Finite-size gap criteria for a qutrit chain with a matrix-product ground state

On an infinite chain with the states |0⟩, |1⟩, |2⟩, Ω has amplitudes ⋯A(s₁)A(s₂)⋯, where
A(0) = [[1,1], [−1,−1]]
A(1) = [[0,0], [1,1]]
A(2) = [[1,−1], [1,1]]
In H = Σhᵢ, each h projects 2 adjacent sites on the kernel of their density matrix in Ω. Bound the bulk gap Δ.

All bounds are rounded outwards (lower ones down, upper ones up). The percentage width comes from the printed bounds, as does the percentage after “at least”, which is rounded down.

The entries of A(s₁)A(s₂) give the 2-site states that occur in Ω:
(1,1): |01⟩ + 2|02⟩ + 2|20⟩ − |21⟩
(1,2): |01⟩ + 2|20⟩ − |21⟩ − 2|22⟩
(2,1): −|01⟩ − 2|02⟩ + |11⟩ + 2|12⟩ + |21⟩ + 2|22⟩
(2,2): −|01⟩ + |11⟩ + |21⟩
They span 4 of 9 dimensions. Products of length 2 span all 2×2 matrices and 3 sites have exactly 4 zero-energy states. So on any longer stretch those differ only by their end indices, and Ω is the infinite chain's only one. The range of h is the orthogonal complement, spanned by these orthogonal vectors (squared norms in brackets):
φ₁ = |00⟩ (1)
φ₂ = |10⟩ (1)
φ₃ = |01⟩ + |21⟩ (2); φ₄ = |01⟩ + 2|11⟩ − |20⟩ − |21⟩ (7); φ₅ = |01⟩ − 7|02⟩ + 2|11⟩ − 14|12⟩ + 6|20⟩ − |21⟩ + 7|22⟩ (336)

H² is H plus anticommutators, and only those of overlapping terms can be negative. Projectors obey {h₁,h₂} ≥ −c(h₁ + h₂), where c² is the largest eigenvalue x < 1 of h₁h₂. Its distinct blocks with such an x above 0:
On the 25 states connected to |001⟩ h₁ and h₂ have ranks 13 and 13; (32x − 3)(x − 1)⁵(196608x⁵ − 443392x⁴ + 361120x³ − 128772x² + 19283x − 972) = 0; x = 0.858
So c ≤ 0.927: H² ≥ (1 − 2c)H has coefficient −0.854 and fails.

Finite-size criteria. Let εₘ be the least nonzero level of m consecutive terms. Here ε₅ ≥ 0.0623, so for weights wⱼ the translates of (Σwⱼhⱼ)² sum to at least ε₅(Σwⱼ)²H/5, by Cauchy–Schwarz. That sum counts the products of terms n apart with weight qₙ = Σwⱼwⱼ₊ₙ. Compared with q₁H², it lacks only products of commuting terms, which are ≥ 0, and h² = h bounds its excess.
Knabe's flat weights: w = (1, 1, 1, 1, 1), q = (5, 4, 3, 2, 1), so 4H² + H ≥ (5²/5)·0.0623H, which is empty unless ε₅ > 1/5.
Gosset and Mozgunov's j(m + 1 − j): w = (5, 8, 9, 8, 5), q = (259, 224, 154, 80, 25), so 224H² + 35H ≥ (35²/5)·0.0623H, which is empty unless ε₅ > 1/7.

The transfer map E(X) = ΣA(s)XA(s)ᵀ is [[2,0,0,2], [0,0,−2,−2], [0,−2,0,−2], [3,3,3,3]] on X₁₁,X₁₂,X₂₁,X₂₂. From (x − 2)(x − 4)(x² + x + 6) = 0 its top eigenvalue is λ = 4, with left eigenvector L = [[3,1], [1,2]] and right R = [[3,−1], [−1,3]]. The next in modulus is 2.45e^(±0.57πi), so the correlation length is 2.04.

Upper bound. Superpose, with phases zˣ = e^(ikx), the states in which site x has B in place of A, where B(0) = e₁₂ + e₂₁, B(1) = −e₂₁ − e₂₂, B(2) = 2e₁₁ − 4e₁₂ − 2e₂₁ in matrix units eᵢⱼ. A term of H feels only the copies with B under it, and each φ contributes:
φ | N = ⟨φ|BA + zAB⟩ | tr(N†LNR)/‖φ‖²
φ₁ | (−1+z)e₁₁ + (−1+z)e₁₂ + (1−z)e₂₁ + (1−z)e₂₂ | 24 − 24 cos k
φ₂ | ze₂₁ + ze₂₂ | 8
φ₃ | −3e₁₁ − 3e₁₂ | 54
φ₄ | (−1−z)e₁₁ + (−1−3z)e₁₂ − ze₂₁ − ze₂₂ | 108/7 + 8 cos k
φ₅ | (20+20z)e₁₁ + (−8+4z)e₁₂ + (−7+6z)e₂₁ + (7+6z)e₂₂ | 530/21 + (58/3) cos k
The sum 380/3 + (10/3) cos k, over λ²tr(LR) = 208, is the energy per site: 95/156 at k = π/2. Less their component 23/26 along Ω, copies 0,1,2,3 sites apart overlap by 625/169, −193/338, −1127/676, 853/1352, and the Fourier sum of all overlaps is the squared norm per site, 3039/377. So Δ ≤ 0.0756. The single mode Σₓe^(ikx)(Oₓ − ⟨O⟩)Ω with O = |2⟩⟨0| and k = 0 gives 0.285. Optimizing B on 1, 2, 3, 4, 5 sites (8, 24, 72, 216, 648 parameters, 2 s) gives Δ ≤ 0.0555, 0.0467, 0.0449, 0.0444, 0.0442 at k = 9π/16.

The lower bounds from each length follow, but no length makes a finite-size criterion positive. A semidefinite program also finds a γ for which H² − γH splits into positive m-term pieces and positive distant products, so Δ ≥ γ.
m | largest matrix | εₘ ≥ | unknowns in the program | γ | seconds
2 | 25 | 0.0735 | 8 | fails (≈ −0.31) | 0.01
3 | 79 | 0.0747 | 233 | fails (≈ −0.0099) | 0.07
4 | 241 | 0.0673 | 2852 | 0.0243 | 8
5 | 727 | 0.0623 | – | not run | 0.5

So 0.0243 ≤ Δ ≤ 0.0442, a width of 45% of the upper bound. The level ε₅ exceeds Δ by at least 40%.

Multiplying A(2) by t and rebuilding h gives these brackets, from γ on 3 terms and B on 4 sites:
t | correlation length | Δ
1/3 | 0.750 | 0.362 to 0.372
1/2 | 1.08 | 0.184 to 0.209
1 | 2.04 | 0 to 0.0444
2 | 4.64 | 0 to 0.00323
3 | 8.68 | 0 to 0.000359